Temple's inequality by Wick ordering in two dimensions

(a) A particle in two dimensions has H = −∇² + V with V = x⁴/4 + y⁴/2 − xy²/5 + 4x² + xy/10 + y² (ħ²/2m = 1). E₀ is its lowest energy. Enclose E₀ from the mean and variance of H in a Gaussian.
(b) As in (a), with V = x⁴/4 + y⁴/2 − xy² + 4x² + xy/10 + y².

Bounds are rounded outwards (lower ones down, upper ones up), and energy variances are rounded up. Gaps and percentages come from the rounded numbers as printed.

(a) The ground state is unchanged by every reversal of coordinates that keeps V; let E₁ be the next such level. With V₀ = 4x² + 9y²/4,
  V − V₀ = (1/4)(x² − 2y²/5 − 2/5)² + (23/50)(y² − 5x/23 − 133/92)² + (1/5)(xy + 1/4)² + (41/230)(x − 133/164)² − 371/328
V₀'s first such excited state is the one that grows as y times its Gaussian, at 2 + 3/2 + 3 = 13/2, so E₁ ≥ 13/2 − 371/328 > 53/10 = ρ. If E₁ ≥ ρ, then (H − E₀)(H − ρ) ≥ 0, so a state of mean energy η < ρ and variance σ² gives Temple's bounds η − σ²/(ρ − η) ≤ E₀ ≤ η.

If a Gaussian φ² gives x the variance α, the Wick powers :x²: = x² − α, :x³: = x³ − 3αx and :x⁴: = x⁴ − 6αx² + 3α² are orthogonal, with ⟨(:xⁿ:)²⟩ = n!αⁿ. Mixed powers are their products. In them, the constant term of Hφ/φ is η and the rest gives σ².

Take φ = e^(−x² − 3y²/4), with variances (1/4, 1/3). Then
  Hφ/φ = x⁴/4 + y⁴/2 − xy²/5 + xy/10 − 5y²/4 + 7/2
    = (1/4):x⁴: + (1/2):y⁴: − (1/5):xy²: + (3/8):x²: + (1/10):xy: − (1/4):y²: − (1/15):x: + 211/64
  σ² = (1/4)²(3/32) + (1/2)²(8/27) + (1/5)²(1/18) + (3/8)²(1/8) + (1/10)²(1/12) + (1/4)²(2/9) + (1/15)²(1/4) ≤ 0.116
with 64% of that from :y⁴:. So η = 211/64 and E₀ ≥ 211/64 − 0.116/(53/10 − 211/64) > 3.238.

So 3.238 ≤ E₀ ≤ 3.297, a gap of 1.8% of the zero-point energy. Numerically (uncertified) E₀ ≈ 3.2858. On the same scale the lower bound misses it by 1.5%, and the upper by 0.34%.

(b) With V₀ = 16x²/9 + 16y²/9,
  V − V₀ = (1/4)(x² − y²/2 + 4/9)² + (7/16)(y² − 8x/7 − 16/21)² + (1/4)(xy + 1/5)² + (10/7)(x − 4/15)² − 3361/8100
V₀'s first such excited state is the one that grows as x times its Gaussian, at 4/3 + 4/3 + 8/3 = 16/3, so E₁ ≥ 16/3 − 3361/8100 > 49/10 = ρ.

Take φ = e^(−x² − y²), with variances (1/4, 1/4). Then
  Hφ/φ = x⁴/4 + y⁴/2 − xy² + xy/10 − 3y² + 4
    = (1/4):x⁴: + (1/2):y⁴: − :xy²: + (3/8):x²: + (1/10):xy: − (9/4):y²: − (1/4):x: + 217/64
  σ² = (1/4)²(3/32) + (1/2)²(3/32) + (1/32) + (3/8)²(1/8) + (1/10)²(1/16) + (9/4)²(1/8) + (1/4)²(1/4) ≤ 0.728
with 87% of that from :y²:. So η = 217/64 and E₀ ≥ 217/64 − 0.728/(49/10 − 217/64) > 2.908.

Take φ = e^(−x² − 3y²/4), with variances (1/4, 1/3). Then
  Hφ/φ = x⁴/4 + y⁴/2 − xy² + xy/10 − 5y²/4 + 7/2
    = (1/4):x⁴: + (1/2):y⁴: − :xy²: + (3/8):x²: + (1/10):xy: − (1/4):y²: − (1/3):x: + 211/64
  σ² = (1/4)²(3/32) + (1/2)²(8/27) + (1/18) + (3/8)²(1/8) + (1/10)²(1/12) + (1/4)²(2/9) + (1/3)²(1/4) ≤ 0.196
with 38% of that from :y⁴:. So η = 211/64 and E₀ ≥ 211/64 − 0.196/(49/10 − 211/64) > 3.174.

So 3.174 ≤ E₀ ≤ 3.297, a gap of 3.8% of the zero-point energy. Numerically (uncertified) E₀ ≈ 3.2735. On the same scale the lower bounds 2.908 and 3.174 miss it by 11% and 3.0%, and the upper bounds 3.391 and 3.297 by 3.6% and 0.72%.